A one-dimensional mixture of three Bose gases and two Fermi gases with contact repulsion

Spinless particles fill an infinite line, with ħ = 1, total density 1 and pair potentials λc δ(x − x′). We bound the ground-state energy per particle, E, at λ = 0.05, 0.1, 0.5 and 5.

Species | Density | Mass | c with A | c with B | c with C | c with D | c with E
A (boson) | 0.3 | 1 | 6 | 6 | 5 | 0 | 3
B (boson) | 0.1 | 1 | 6 | 8 | 3 | 0 | 4
C (boson) | 0.1 | 1 | 5 | 3 | 4 | 2 | 1
D (fermion) | 0.3 | 1 | 0 | 0 | 2 | – | 1
E (fermion) | 0.2 | 1 | 3 | 4 | 1 | 1 | –

Bounds on E and e(γ) are rounded outwards (lower ones down, upper ones up). Gaps come from the printed numbers.

A Lieb–Liniger gas of density n, inverse mass μ and coupling g has the energy density μn³e(γ)/2, with γ = g/(μn). Here e rises from γ at weak coupling to π²/3, and is enclosed from its integral equation, at the unrounded γ. The lowest state of any symmetry is bosonic, so this is a lower bound for any set of species that share μ and g. Split H into such pieces, where the μ's of those that hold a species add to at most its 1/mass, and the g's of those that hold a pair to at most its λc. The pieces' energies add to a lower bound. Like fermions never meet, so their coupling counts as ∞.

λ | Piece | n | μ | g | γ | e(γ) ≥ | Energy
0.05 | ABCE | 0.7 | 0.0037 | 0.0018 | 0.695 | 0.4799 | 0.00030
0.05 | ABC | 0.5 | 0.73 | 0.1482 | 0.406 | 0.3068 | 0.01400
0.05 | ABE | 0.6 | 0.24 | 0.1482 | 1.03 | 0.6533 | 0.01693
0.05 | CDE | 0.6 | 0.028 | 0.0482 | 2.87 | 1.317 | 0.00398
0.05 | AC | 0.4 | 0.0256 | 0.00176 | 0.172 | 0.1435 | 0.00012
0.05 | BE | 0.3 | 0.0256 | 0.05 | 6.51 | 1.984 | 0.00069
0.05 | DE | 0.5 | 0.00071 | 0.00176 | 4.96 | 1.761 | 0.00008
0.05 | A | 0.3 | 0.0007 | 0.00004 | 0.190 | 0.1575 | 1×10⁻⁶
0.05 | B | 0.1 | 0.0007 | 0.0518 | 740 | 3.272 | 1×10⁻⁶
0.05 | C | 0.1 | 0.2127 | 0.00004 | 0.00188 | 0.001819 | 2×10⁻⁷
0.05 | D | 0.3 | 0.97129 | ∞ | ∞ | 3.289 | 0.04313
0.05 | E | 0.2 | 0.70199 | ∞ | ∞ | 3.289 | 0.00924
So E ≥ 0.0884. Unused coupling: AB 0.0018, AC 0.09824, CD 0.0518, DE 0.00004.
0.1 | ABCE | 0.7 | 0.019 | 0.012 | 0.902 | 0.5903 | 0.00192
0.1 | ABC | 0.5 | 0.56 | 0.288 | 1.03 | 0.6530 | 0.02286
0.1 | ABE | 0.6 | 0.38 | 0.288 | 1.26 | 0.7616 | 0.03126
0.1 | CDE | 0.6 | 0.051 | 0.0879 | 2.87 | 1.318 | 0.00726
0.1 | AC | 0.4 | 0.039 | 0.012 | 0.769 | 0.5206 | 0.00065
0.1 | BE | 0.3 | 0.039 | 0.1 | 8.55 | 2.196 | 0.00116
0.1 | DE | 0.5 | 0.0049 | 0.0121 | 4.94 | 1.758 | 0.00054
0.1 | B | 0.1 | 0.002 | 0.112 | 560 | 3.266 | 3×10⁻⁶
0.1 | C | 0.1 | 0.331 | 0.0001 | 0.00302 | 0.002923 | 5×10⁻⁷
0.1 | D | 0.3 | 0.9441 | ∞ | ∞ | 3.289 | 0.04192
0.1 | E | 0.2 | 0.5061 | ∞ | ∞ | 3.289 | 0.00666
So E ≥ 0.1142. Unused coupling: AB 0.012, AC 0.188, CD 0.1121, CE 0.0001.
0.5 | ABCE | 0.7 | 0.25 | 0.5 | 2.86 | 1.313 | 0.0563
0.5 | ABC | 0.5 | 0.31 | 1 | 6.45 | 1.977 | 0.0383
0.5 | ABE | 0.6 | 0.39 | 1 | 4.27 | 1.638 | 0.0690
0.5 | AB | 0.4 | 0.05 | 0.5 | 25.0 | 2.823 | 0.0045
0.5 | CD | 0.4 | 0.16 | 0.5 | 7.81 | 2.128 | 0.0109
0.5 | DE | 0.5 | 0.2 | 0.5 | 5.00 | 1.768 | 0.0221
0.5 | D | 0.3 | 0.64 | ∞ | ∞ | 3.289 | 0.0284
0.5 | E | 0.2 | 0.16 | ∞ | ∞ | 3.289 | 0.0021
So E ≥ 0.231. Unused coupling: AC 1, BB 1, BE 0.5, CD 0.5.
5 | ABCE | 0.7 | 0.48 | 5 | 14.9 | 2.567 | 0.2113
5 | ABC | 0.5 | 0.087 | 5 | 115 | 3.178 | 0.0173
5 | ABE | 0.6 | 0.431 | 10 | 38.7 | 2.975 | 0.1385
5 | CD | 0.4 | 0.431 | 10 | 58.0 | 3.074 | 0.0424
5 | DE | 0.5 | 0.0866 | 5 | 115 | 3.178 | 0.0172
5 | A | 0.3 | 0.002 | 10 | 16700 | 3.288 | 0.0001
5 | B | 0.1 | 0.002 | 20 | 100000 | 3.288 | 3×10⁻⁶
5 | D | 0.3 | 0.4824 | ∞ | ∞ | 3.289 | 0.0214
5 | E | 0.2 | 0.0024 | ∞ | ∞ | 3.289 | 0.00003
So E ≥ 0.448. Unused coupling: AB 10, AC 15, BC 5, BE 5.

From above, a group of species shares one Lieb–Liniger wavefunction, with μ averaged over its particles and g over its pairs. Groups that overlap are independent, and add the mean field λc n n′ for each two of their species. Separate domains divide the line; n is then the density inside one, and its energy is weighted by its share.

λ | Group | Domain (share) | n | μ | g | γ | e(γ) ≤ | Energy
0.05 | ABC | 1 (1) | 0.5 | 1 | 0.276 | 0.552 | 0.3975 | 0.02484
0.05 | D | 1 (1) | 0.3 | 1 | ∞ | ∞ | 3.290 | 0.04442
0.05 | E | 1 (1) | 0.2 | 1 | ∞ | ∞ | 3.290 | 0.01316
Mean field adds 0.02000, so E ≤ 0.1025.
0.1 | ABC | 1 (1) | 0.5 | 1 | 0.552 | 1.10 | 0.6892 | 0.04308
0.1 | D | 1 (1) | 0.3 | 1 | ∞ | ∞ | 3.290 | 0.04442
0.1 | E | 1 (1) | 0.2 | 1 | ∞ | ∞ | 3.290 | 0.01316
Mean field adds 0.04000, so E ≤ 0.1407.
0.5 | ABC | 1 (1) | 0.5 | 1 | 2.76 | 5.52 | 1.851 | 0.1157
0.5 | D | 1 (1) | 0.3 | 1 | ∞ | ∞ | 3.290 | 0.0444
0.5 | E | 1 (1) | 0.2 | 1 | ∞ | ∞ | 3.290 | 0.0132
Mean field adds 0.2000, so E ≤ 0.374.
5 | AB | 1 (0.6) | 2/3 | 1 | 30.625 | 45.9 | 3.022 | 0.2686
5 | D | 1 (0.6) | 0.5 | 1 | ∞ | ∞ | 3.290 | 0.1234
5 | C | 2 (0.13) | 10/13 | 1 | 20 | 26.0 | 2.840 | 0.0840
5 | E | 3 (0.27) | 20/27 | 1 | ∞ | ∞ | 3.290 | 0.1805
So E ≤ 0.657.

Method | λ = 0.05 | λ = 0.1 | λ = 0.5 | λ = 5
E ≥, pieces of one species (0.04 s per λ) | 0.0675 | 0.0736 | 0.091 | 0.103
E ≥, pieces of up to two species (0.1 s) | 0.0784 | 0.0963 | 0.172 | 0.287
E ≥, pieces of up to three species (0.2 s) | 0.0884 | 0.1141 | 0.231 | 0.425
E ≥, pieces of up to four species (0.2 s) | 0.0884 | 0.1142 | 0.231 | 0.448
E ≥, pieces of up to five species (0.2 s) | 0.0884 | 0.1142 | 0.231 | 0.448
E ≤, all independent | 0.1056 | 0.1497 | 0.472 | 3.904
E ≤, one group | 1.6450 | 1.6450 | 1.645 | 1.645
E ≤, all apart | 0.4811 | 0.5984 | 1.022 | 1.538
E ≤, best grouping | 0.1025 | 0.1407 | 0.374 | 0.657
best gap/upper bound | 14% | 19% | 38% | 32%